Raising a lower bound with cutting planes, one fixed square at a time: 6 electrons in 5 orbitals of the cation C1=C[SH+]1 with its C1–S bond stretched to 2.00 Å

The cation C₂H₃S⁺ (SMILES C1=C[SH+]1, with its heavy atoms numbered from the left), with its C1–S bond stretched from 1.83 to 2.00 Å. Bond lengths in Å: C1–C2 1.28; C2–S 1.85. We keep 6 electrons in 5 atom-centred combinations of RHF/6-31G orbitals, and freeze the other 24. They are 1 = p(C1), 2 = sp(C2), 3 = sp(S), 4 = sp′(S), 5 = p(S).

Let a_p and b_p remove an up and a down electron from orbital p, and E_pq = a_p†a_q + b_p†b_q. Then H = Σ h_pq E_pq + ½ Σ (pq|rs) (E_pq E_rs − δ_qr E_ps) is defined by these rounded integrals, with h_pq = h_qp and (pq|rs) = (qp|rs) = (rs|pq). Any others are set to zero. That can drop small repulsion integrals, apart from their mean field, which we add to h. With that and the rounding, this H is only a model of the active space. Energies are in millihartree.
h11 = −2078, h22 = −2302, h33 = −2879, h44 = −3022, h55 = −2676, h12 = 160, h13 = 190, h14 = 61, h15 = −130, h23 = −310, h24 = −75, h25 = −96, h34 = −231, h35 = 15, h45 = 15
(11|11) = 689, (11|22) = 352, (11|33) = 317, (11|44) = 248, (11|55) = 280, (22|22) = 739, (22|33) = 370, (22|44) = 271, (22|55) = 297, (33|33) = 574, (33|44) = 479, (33|55) = 465, (44|44) = 596, (44|55) = 476, (55|55) = 495
(12|12) = 3, (13|13) = 5, (14|14) = 2, (15|15) = 5, (23|23) = 10, (24|24) = 3, (25|25) = 3, (34|34) = 70, (35|35) = 38, (45|45) = 87
(11|12) = 5, (11|13) = −9, (11|14) = 20, (11|15) = −2, (11|23) = 10, (11|24) = −8, (11|25) = −3, (11|34) = 40, (11|35) = −28, (11|45) = −27, (22|12) = 5, (22|13) = −9, (22|14) = 5, (22|23) = 17, (22|24) = −28, (22|34) = 51, (22|35) = 20, (22|45) = 17, (33|12) = −2, (33|13) = −13, (33|14) = −4, (33|15) = 6, (33|23) = 24, (33|24) = 4, (33|25) = 3, (33|34) = 50, (44|13) = −2, (44|14) = −9, (44|15) = −4, (44|24) = 12, (44|25) = −5, (44|34) = −12, (44|45) = 2, (55|13) = −8, (55|14) = −6, (55|23) = 8, (55|24) = 5, (55|34) = 21, (55|45) = −4
(13|15) = −4, (13|23) = −2, (13|34) = −7, (13|35) = 5, (13|45) = 6, (14|34) = 4, (14|45) = −5, (15|34) = 5, (15|35) = −4, (15|45) = −6, (23|25) = 4, (23|34) = 13, (23|35) = 4, (23|45) = 5, (24|34) = −7, (24|45) = −4, (25|34) = 4, (25|35) = 2, (25|45) = 4, (35|45) = 24

E₀ is the lowest energy of this finite-basis H for 6 electrons with total spin 0. ⟨H⟩ is linear in the moments γ_pq = ⟨E_pq⟩ and Γ(pq|rs) = ⟨E_pq E_rs⟩ − δ_qr γ_ps, the spin-free one- and two-electron reduced density matrices (RDMs). As H is real, we can take the state to be real, with γ_pq = γ_qp and Γ(pq|rs) = Γ(rs|pq) = Γ(qp|sr). Minimizing ⟨H⟩ over all values of the moments that meet a chosen set of necessary conditions is a semidefinite program, and gives a lower bound (the variational 2-RDM method, or bootstrap).

Our operators are the excitations E_pq, the triplet excitations M_pq = √6 b_p†a_q, the singlet pairs S_pq = b_q a_p + b_p a_q, the triplet pairs T_pq = √6 a_q a_p, the hole pairs S† and T†, and c_p = √2 a_p and c†. The square roots only clear fractions. Averaging a state over all directions of its spin leaves γ and Γ unchanged, so we always do so, for trial states too. Then γ and Γ determine the averages of our operators' products, through ⟨a_p†a_q⟩ = γ_pq/2, ⟨a_p†b_r†b_s a_q⟩ = [2Γ(pq|rs) + Γ(ps|rq)]/6 and ⟨a_p†a_r†a_s a_q⟩ = [Γ(pq|rs) − Γ(ps|rq)]/6, and the same with a and b exchanged.

The N-representability conditions that we impose are:
- Sum rules, two for the number of electrons and one for the total spin: Σ γ_pp = 6, Σ_r Γ(pq|rr) = 5γ_pq and Σ_r Γ(pr|rq) = −γ_pq.
- The square O†O has ⟨O†O⟩ ≥ 0 for every real combination O of the operators in a chosen basis, so that their moment matrix ⟨A†B⟩ is positive semidefinite. It has a block for each type of operator, and the constant 1 counts as type E. Complete blocks give the P (S, T), Q (S†, T†) and G (E, M) conditions.

For a cubic operator O, the three-body terms cancel in the anticommutator {O†, O} = O†O + OO†, which we take as its square. So ⟨{O†, O}⟩ ≥ 0 is one more condition on the same moments (Erdahl). Cubic operators in the basis get blocks of their own, with entries ⟨{A†, B}⟩. The blocks Ec and Ma hold the products E_pq c_r (spin 1/2) and M_pq a_r (spin 3/2), and if complete they give the T2 condition. Sc and Ta hold S_pq c_r (spin 1/2) and T_pq a_r (spin 3/2), and give T1. Not all are independent, as S_pq c_r + S_qr c_p + S_rp c_q = 0.

This H is small enough to diagonalize, so we do that first. To make a trial state, we take the main kets of the exact lowest state, and optimize and round their amplitudes. This trial state, which we don't normalize, gives an upper bound. In its kets, pq creates the singlet pair a_p†b_q† + a_q†b_p†, and pp creates a_p†b_p†.
ψ = 500|23 44 55⟩ + 407|33 44 55⟩ + 402|22 44 55⟩ + 393|15 23 44⟩ − 367|13 44 55⟩ − 366|12 44 55⟩ + 267|15 33 44⟩ + 253|15 22 44⟩ + 202|11 44 55⟩ + 174|11 25 44⟩ + 159|25 33 44⟩ + 141|11 35 44⟩ + 126|12 35 44⟩ − 123|22 35 44⟩ + 109|11 23 44⟩ + 89|11 22 44⟩ + 88|12 33 44⟩ + 79|11 33 44⟩ − 73|13 22 44⟩ − 31|22 33 55⟩ + 29|14 33 55⟩ − 29|24 33 55⟩ − 22|11 33 55⟩ + 20|12 33 55⟩ + 20|22 33 44⟩ − 16|15 22 33⟩ − 16|15 22 34⟩ − 14|12 34 55⟩ + 14|14 22 55⟩ − 11|11 22 34⟩ − 11|11 25 33⟩ − 9|11 23 55⟩ − 9|11 24 55⟩ − 8|11 22 55⟩ + 8|11 24 33⟩ − 8|11 25 34⟩ + 6|13 22 55⟩ − 6|14 22 33⟩ + 5|11 23 45⟩ + 5|14 23 55⟩ − 4|11 22 33⟩ + 4|11 33 45⟩ − 4|22 34 55⟩
Its energy is U ≈ −11339.689, and its correlation energy, counted from the determinant of its most occupied natural orbitals, is 35. The orbitals hold 0.70, 0.87, 0.88, 1.99 and 1.56 electrons. By the gap we mean U minus the lower bound, and by a gain or loss a rise or fall of the lower bound. We also use E₀ to judge our progress and decide when to stop.

We start with every linear and quadratic operator in the basis. The bound is then −11341.455.

Instead of enlarging the basis, we now add cutting planes: single conditions ⟨{O†, O}⟩ ≥ 0, in which O has up to 5 terms with fixed coefficients. The most violated cut on a few operators is the lowest eigenvector of their moment matrix at the minimizer. We also try 1 − θ times that matrix plus θ times the trial state's, which favours an O that nearly annihilates ψ. The eigenvectors are scaled and rounded to integers.

If the square averages to −v at the minimizer and to s in ψ, then moving the minimizer a fraction v/(v + s) of the way to ψ satisfies the cut. So its gain has the ceiling gap × v/(v + s). At each step we search the cubic operators for small sets that give a violated cut, and shortlist up to ten by cheap estimates that use ψ. We make their cuts for θ = 0, 0.5, 0.8 and 0.95, and discard any that the minimizer satisfies. We try the rest by solving again, and keep the best. Those that we show or work through are picked afterwards: the winner, and a random sample that favours cuts from the same set. Choices are made before rounding, and ties or very near ties are broken arbitrarily. Gains, losses and computed bounds follow from the rounded gaps, so a very small gain or loss shows as zero. Moments, matrix entries, weights and other diagnostics are each rounded from unrounded values, so they can disagree in the last digits, or show as zero when small. Numbers are computed in floating point unless they are called proved. Proved bounds are rounded outwards, and the windows between them come from the printed numbers, as do percentages. By the minimizer we mean the optimal moments, taken near their analytic centre if they aren't unique.

The dual solution is a certificate: it writes ⟨H⟩ as the bound plus nonnegative terms, such as weighted squares. A term's slack is its value in ψ, so the slacks add up to the gap and show where the bound, or ψ, falls short. In a tight certificate, an operator's square can therefore have a large weight only if the operator nearly annihilates ψ. A certificate's split into squares isn't unique, so squares that we quote in different places can come from different splits.

Step 1. The gap is 1.766. We try 14 cuts, and show 4.
Slack in each block or other part of the certificate, leaving out any that rounds to zero: E 0.83, M 0.33, S 0.18, S† 0.18, T† 0.25.
Terms with most slack, taking at most one from each block: the square of E22 + 0.91 E11 + 0.64 E32 − 1.44 + … with weight 61 has 0.39; the square of T15† + 0.57 T34† − 0.57 T13† + 0.24 T35† + … with weight 49 has 0.13; the square of M11 + 0.93 M22 − 0.92 M43 + 0.67 M33 + … with weight 10 has 0.13.
The minimizer has Γ(15|52) = 0.586 (0.575 in ψ; coefficient 0 in ⟨H⟩) and Γ(12|55) = −0.687 (−0.676 in ψ; coefficient 0 in ⟨H⟩). For A = M11a5 and B = M12a5,
⟨{A†, A}⟩ = 3γ11 − 3Γ(11|11) − Γ(11|55) − 2Γ(15|51) = 0.7993
⟨{A†, B}⟩ = −3Γ(11|12) + Γ(12|55) − Γ(15|52) = −0.9660, ⟨{B†, B}⟩ = 3γ11 − 2Γ(11|22) − 2Γ(11|55) − Γ(12|21) − Γ(15|51) + Γ(22|55) − Γ(25|52) = 1.153
In ψ, these entries are 0.784; −0.9445, 1.160.
θ | O | ⟨{O†, O}⟩ | in ψ | ceiling | gain
0 | 6A + 5B | −0.36 | 0.55 | 0.70 | 0.053
0.8 | 5A + 4B | −0.21 | 0.38 | 0.63 | 0.042
0.5 | 6 S13c2 + 5 S11c3 − 4 S22c3 + 3 S11c5 − 2 S15c2 | −1.2 | 1.5 | 0.78 | 0.148
0.8 | 10 S55c1 + 7 S55c2 − 4 S23c1 + 4 S33c5 − 2 S22c1 | −2.4 | 3.0 | 0.78 | 0.054
We keep the square of 6 S13c2 + 5 S11c3 − 4 S22c3 + 3 S11c5 − 2 S15c2. To see why S13c2 and S11c3 go together, note that (S13c2)†|13 44 55⟩ = (S11c3)†|23 44 55⟩. These kets have amplitudes −367 and 500 in ψ, so they cancel in the adjoint of S13c2 + 0.73 S11c3. Its square averages to 0.44 in ψ, against 1.2 for S13c2 alone.

Step 2. The gap is 1.618. We try 16 cuts, and show 8.
The minimizer has Γ(12|52) = −0.0701 (−0.0670 in ψ; coefficient 0 in ⟨H⟩) and Γ(13|53) = −0.0024 (−0.0051 in ψ; coefficient 10 in ⟨H⟩, counting every term with this moment). For A = M52a3, B = M31a2, C = M21a3, D = M51a3 and F = M12a5,
⟨{A†, A}⟩ = 3γ55 + Γ(22|33) − 2Γ(22|55) − Γ(23|32) − Γ(25|52) − 2Γ(33|55) − Γ(35|53) = 0.7917
⟨{A†, B}⟩ = 3Γ(13|53) = −0.0073, ⟨{B†, B}⟩ = 3γ33 + Γ(11|22) − 2Γ(11|33) − Γ(12|21) − Γ(13|31) − 2Γ(22|33) − Γ(23|32) = 0.8913
⟨{A†, C}⟩ = −3Γ(12|52) = 0.2104, ⟨{B†, C}⟩ = −3Γ(23|23) = −0.7505, ⟨{C†, C}⟩ = 3γ22 − 2Γ(11|22) + Γ(11|33) − Γ(12|21) − Γ(13|31) − 2Γ(22|33) − Γ(23|32) = 0.835
⟨{A†, D}⟩ = Γ(12|33) − 2Γ(12|55) − Γ(13|32) − Γ(15|52) = 1.0480, ⟨{B†, D}⟩ = −3Γ(23|53) = −0.0731, ⟨{C†, D}⟩ = 3γ25 − 2Γ(11|25) − Γ(12|51) − Γ(23|35) − 2Γ(25|33) = 0.3024, ⟨{D†, D}⟩ = 3γ55 + Γ(11|33) − 2Γ(11|55) − Γ(13|31) − Γ(15|51) − 2Γ(33|55) − Γ(35|53) = 1.411
⟨{A†, F}⟩ = −3Γ(15|35) = −0.008, ⟨{B†, F}⟩ = 3Γ(13|15) = −0.425, ⟨{C†, F}⟩ = 0, ⟨{D†, F}⟩ = 0, ⟨{F†, F}⟩ = 3γ11 − 2Γ(11|22) − 2Γ(11|55) − Γ(12|21) − Γ(15|51) + Γ(22|55) − Γ(25|52) = 1.153
In ψ, these entries are 0.8049; −0.0152, 0.9114; 0.2011, −0.7620, 0.8452; 1.04516, −0.0627, 0.2845, 1.4225; 0.0109, −0.4287, 0, 0, 1.160.
θ | O | ⟨{O†, O}⟩ | in ψ | ceiling | gain
0 | 16A − 12B − 11C − 10D − 4F | −3.9 | 4.8 | 0.73 | 0.018
0.5 | 13A − 11B − 10C − 8D − 4F | −2.9 | 3.1 | 0.78 | 0.020
0.8 | 17A − 16B − 15C − 10D − 6F | −5.1 | 5.5 | 0.78 | 0.019
0.95 | 13B − 13A + 12C + 8D + 5F | −2.9 | 3.5 | 0.73 | 0.016
0.8 | 11 M21a5 + 7 M31a5 + 6 M22a5 + 4 M32a5 | −0.76 | 1.2 | 0.63 | 0.021
0.5 | 20 M21a5 + 17 M31a5 + 10 M22a5 + 10 M32a5 + M51a2 | −3.8 | 4.4 | 0.75 | 0.032
0 | 12 S33c2 − 9 S12c3 − 7 S11c2 − 4 S33c1 + 3 S55c2 | −2.2 | 3.9 | 0.58 | 0.041
0.8 | 17 S11c5 − 7 S22c5 − 5 S15c2 − 4 S12c3 − 3 S55c3 | −1.5 | 1.9 | 0.71 | 0.020
We keep the square of 12 S33c2 − 9 S12c3 − 7 S11c2 − 4 S33c1 + 3 S55c2. Note that (S33c2)†|12 44 55⟩ = −(S33c1)†|22 44 55⟩. These kets have amplitudes −366 and 402 in ψ, so they cancel in the adjoint of S33c2 − 0.91 S33c1. Its square averages to 0.13 in ψ, against 0.80 for S33c2 alone.

Step 3. The gap is 1.577. We try 15 cuts, and show 6.
The minimizer has Γ(15|52) = 0.582 (0.575 in ψ; coefficient 0 in ⟨H⟩). For A = S22c5, B = S25c1, C = S11c5 and D = S33c5,
⟨{A†, A}⟩ = 8 − 8γ22 − 4γ55 + 4Γ(22|22) + 4Γ(22|55) = 1.11567
⟨{A†, B}⟩ = 2γ12 − 2Γ(12|22) + 2Γ(15|52) = 0.78472, ⟨{B†, B}⟩ = 4 − 2γ11 − 2γ22 − 2γ55 + Γ(11|22) + Γ(11|55) + 2Γ(22|55) + 2Γ(25|52) = 0.87804
⟨{A†, C}⟩ = 4Γ(12|12) = 0.14796, ⟨{B†, C}⟩ = 2γ12 − 2Γ(11|12) − 2Γ(12|55) − 2Γ(15|52) = −0.26205, ⟨{C†, C}⟩ = 8 − 8γ11 − 4γ55 + 4Γ(11|11) + 4Γ(11|55) = 0.4347
⟨{A†, D}⟩ = 4Γ(23|23) = 1.0016, ⟨{B†, D}⟩ = −2Γ(13|23) = 0.3985, ⟨{C†, D}⟩ = 4Γ(13|13) = 0.4519, ⟨{D†, D}⟩ = 8 − 8γ33 − 4γ55 + 4Γ(33|33) + 4Γ(33|55) = 1.2018
In ψ, these entries are 1.1277; 0.77075, 0.8628; 0.1616, −0.2452, 0.441; 1.0160, 0.4019, 0.464, 1.227.
θ | O | ⟨{O†, O}⟩ | in ψ | ceiling | gain
0 | 17A − 15B − 9C − 6D | −1.6 | 6.4 | 0.32 | 0.012
0.5 | 8A − 7B − 4C − 3D | −0.33 | 1.4 | 0.30 | 0.011
0.95 | 5A − 4B − 2C − 2D | −0.10 | 0.51 | 0.259 | 0.007
0 | 9 M12a3 + 5 M21a3 − 4 M53a5 + M22a5 + M51a2 | −0.57 | 0.84 | 0.64 | 0.035
0 | 20 M12a3 − 11 M53a5 + 10 M21a3 + M22a5 | −1.0 | 6.5 | 0.210 | 0.005
0.95 | 9 S22c5 − 8 S25c1 − 5 S11c5 − 3 S33c5 | −0.43 | 1.8 | 0.30 | 0.011
We keep the square of 9 M12a3 + 5 M21a3 − 4 M53a5 + M22a5 + M51a2. Note that (M12a3)†|11 35 44⟩ = (M53a5)†|15 23 44⟩. These kets have amplitudes 141 and 393 in ψ, so they cancel in the adjoint of M12a3 − 0.36 M53a5. Its square averages to 0.15 in ψ, against 0.33 for M12a3 alone.

Step 4. The gap is 1.542. We try 14 cuts, and show 6.
The minimizer has Γ(15|52) = 0.582 (0.575 in ψ; coefficient 0 in ⟨H⟩) and Γ(15|51) = −0.023 (−0.027 in ψ; coefficient 5 in ⟨H⟩). For A = M11a5, B = M12a5 and C = M32a3,
⟨{A†, A}⟩ = 3γ11 − 3Γ(11|11) − Γ(11|55) − 2Γ(15|51) = 0.78595
⟨{A†, B}⟩ = −3Γ(11|12) + Γ(12|55) − Γ(15|52) = −0.95357, ⟨{B†, B}⟩ = 3γ11 − 2Γ(11|22) − 2Γ(11|55) − Γ(12|21) − Γ(15|51) + Γ(22|55) − Γ(25|52) = 1.15569
⟨{A†, C}⟩ = 0, ⟨{B†, C}⟩ = −2Γ(13|35) − Γ(15|33) = −0.0205, ⟨{C†, C}⟩ = 3γ33 − Γ(22|33) − 2Γ(23|32) − 3Γ(33|33) = 0.53
In ψ, these entries are 0.7839; −0.9445, 1.1600; 0, −0.016, 0.52.
θ | O | ⟨{O†, O}⟩ | in ψ | ceiling | gain
0 | 23A + 19B + C | −0.70 | 7.9 | 0.126 | 0.002
0.5 | 11A + 9B | −0.10 | 1.8 | 0.081 | 0.000
0.8 | 6A + 5B | −0.028 | 0.55 | 0.075 | 0.000
0.95 | 5 M11a5 + 4 M12a5 | −0.0031 | 0.38 | 0.012 | 0.000
0 | 28 M11a5 + 27 M12a5 − 8 M51a2 − 7 M51a3 − 2 M33a5 | −4.3 | 11 | 0.43 | 0.014
0.5 | 11 M21a5 + 8 M22a5 − 2 M23a5 + 2 M31a3 + M52a3 | −0.14 | 1.7 | 0.117 | 0.001
We keep the square of 28 M11a5 + 27 M12a5 − 8 M51a2 − 7 M51a3 − 2 M33a5. Note that M11a5|13 44 55⟩ = M12a5|23 44 55⟩. These kets have amplitudes −367 and 500 in ψ, so they cancel in M11a5 + 0.73 M12a5. Its square averages to 0.023 in ψ, against 0.78 for M11a5 alone.

With 4 cuts, the bound is −11341.217 and the gap is 1.528. We stop here, because our limited search finds no candidate that gains much, though a wider one might. These are the cuts' weights in the final certificate, and what each is now worth:
step | gain when added | weight now | loss if removed now
1 | 0.148 | 0.029 | 0.001
2 | 0.041 | 0.043 | 0.050
3 | 0.035 | 0.17 | 0.049
4 | 0.014 | 0.0067 | 0.014
Putting the cuts' terms into the basis instead (19 more operators), so that the solver can choose the coefficients, leaves a gap of 1.398.

For comparison, we can always take the most violated cut that we find, with θ = 0. To offset the factors √6, we divide the violations in blocks Ma and Ta by 1.5 before comparing them. That gives these cuts and gaps: 14 S55c1 + 10 S55c2 + 7 S33c5 − 6 S23c1 − 3 S22c1 → 1.706; 10 S11c5 − 6 S22c5 − 4 S15c2 + 4 S25c1 + S23c1 → 1.615; 15 S12c3 − 14 S55c2 + 13 S11c2 − 13 S33c2 − 12 S55c1 → 1.600; 14 S22c5 − 9 S25c1 + 5 S12c5 − 5 S33c5 + S22c3 → 1.588. After as many cuts, the search above had 1.528.

Completing every cubic block would leave a gap of 0.037.

The sum-of-squares certificate for the conditions that we chose, rounded to rational numbers and verified in exact arithmetic, proves E₀ ≥ −11341.218.

With the trial state, we have proved −11341.218 ≤ E₀ ≤ −11339.689, a window of 1.529, or 4.4% of ψ's correlation energy. Our earlier diagonalization gave E₀ ≈ −11339.719, so the lower bound is off by 1.499 and the upper by 0.030.